Two electrons on a ring with a lattice of three wells

Two electrons (ħ = m = 1) move in the continuum on a ring of circumference 12, with −6 ≤ x ≤ 6, in the potential v(x) = −cos(πx/2). They have the softened Coulomb repulsion w(r) = 1/√(r² + 1) along the chord r = (12/π)|sin(πΔx/12)|. E is the lowest singlet without flux. What does a flux Φ of half a quantum do?

Bounds, including those on w and one-electron levels, are rounded outwards (lower ones down, upper ones up). Tabulated gaps come from the printed numbers.

The lowest one-electron levels are:
Φ | orbital | free wavenumber | energy to first order in v | certified at least
0 | 1 | 0 | 0 + 0 | −0.330
0 | 2, 3 | ±(1/6)π | 0.137 + 0 ± 0 | −0.290, −0.290
0 | 4, 5 | ±(1/3)π | 0.548 + 0 ± 0 | 0.763, 0.763
½ | 1, 2 | ±(1/12)π | 0.034 + 0 ± 0 | −0.318, −0.318
Dropping w gives E ≥ −2 × 0.330 = −0.660, and w ≥ w(12/π) ≥ 0.253 raises that to −0.407.

A preliminary trial state gives E ≤ −0.33. Bazley's inequality w ≥ P[P(w + c)⁻¹P]⁻¹P − c holds for any projection P and shift c > 0. If P keeps the orbital products with energy under the cutoff −0.33 + c, all others stay at or above −0.33, and a finite matrix gives the bound. For the orbitals (1,1) alone, ⟨w⟩ ≈ 0.470 would become 1/0.6987 − 1 ≈ 0.431 at c = 1. The cutoff 0.67 keeps twelve singlets and gives −0.338.

Rayleigh–Ritz gives upper bounds, and gaps are relative to w's effect, 0.323.
c | cutoff | states | lower | upper | gap | time
1 | 0.67 | 12 | −0.33733 | −0.33702 | 0.096% | 20 ms
3 | 2.67 | 33 | −0.3372169 | −0.3372126 | 0.0013% | 30 ms
10 | 9.67 | 116 | −0.3372160 | −0.3372151 | 0.00028% | 30 ms
At the fixed cutoff 2.67, c = 0.15 gives −0.3372320, c = 1.5 gives −0.3372194, c = 3 gives −0.3372169 and c = 3.3 gives only the omitted states' 2.67 − 3.3 = −0.63. Altogether −0.3372160 ≤ E ≤ −0.3372151. Even without w, the enclosures of the orbital energies would leave a gap of 7.6×10⁻⁷.

The same method encloses the other states.
state | bound without w | main orbitals and weight | lower | upper | minus E
lowest triplet at Φ = 0 | −0.620 | degenerate | −0.3196375 | −0.3196319 | [0.0175776, 0.0175841]
lowest singlet at Φ = ½ | −0.636 | degenerate | −0.3205966 | −0.3205959 | [0.0166185, 0.0166201]
lowest triplet at Φ = ½ | −0.636 | degenerate | −0.3356724 | −0.3356680 | [0.0015427, 0.0015480]
The flux raises the ground state by between 0.0015427 and 0.0015480. The ground state is a singlet at Φ = 0 and a triplet at Φ = ½.

Other repulsions give:
w | ground state at Φ = 0 | at Φ = ½ | shift
0.1/√(r² + 1) | singlet [−0.61835, −0.61834] | triplet [−0.60446, −0.60445] | [0.01388, 0.01390]
0.25/√(r² + 1) | singlet [−0.56684, −0.56683] | triplet [−0.55944, −0.55943] | [0.00739, 0.00741]
0.5/√(r² + 1) | singlet [−0.48834, −0.48833] | triplet [−0.48461, −0.48460] | [0.00372, 0.00374]
1.5/√(r² + 1) | singlet [−0.18842, −0.18841] | triplet [−0.18760, −0.18759] | [0.00081, 0.00083]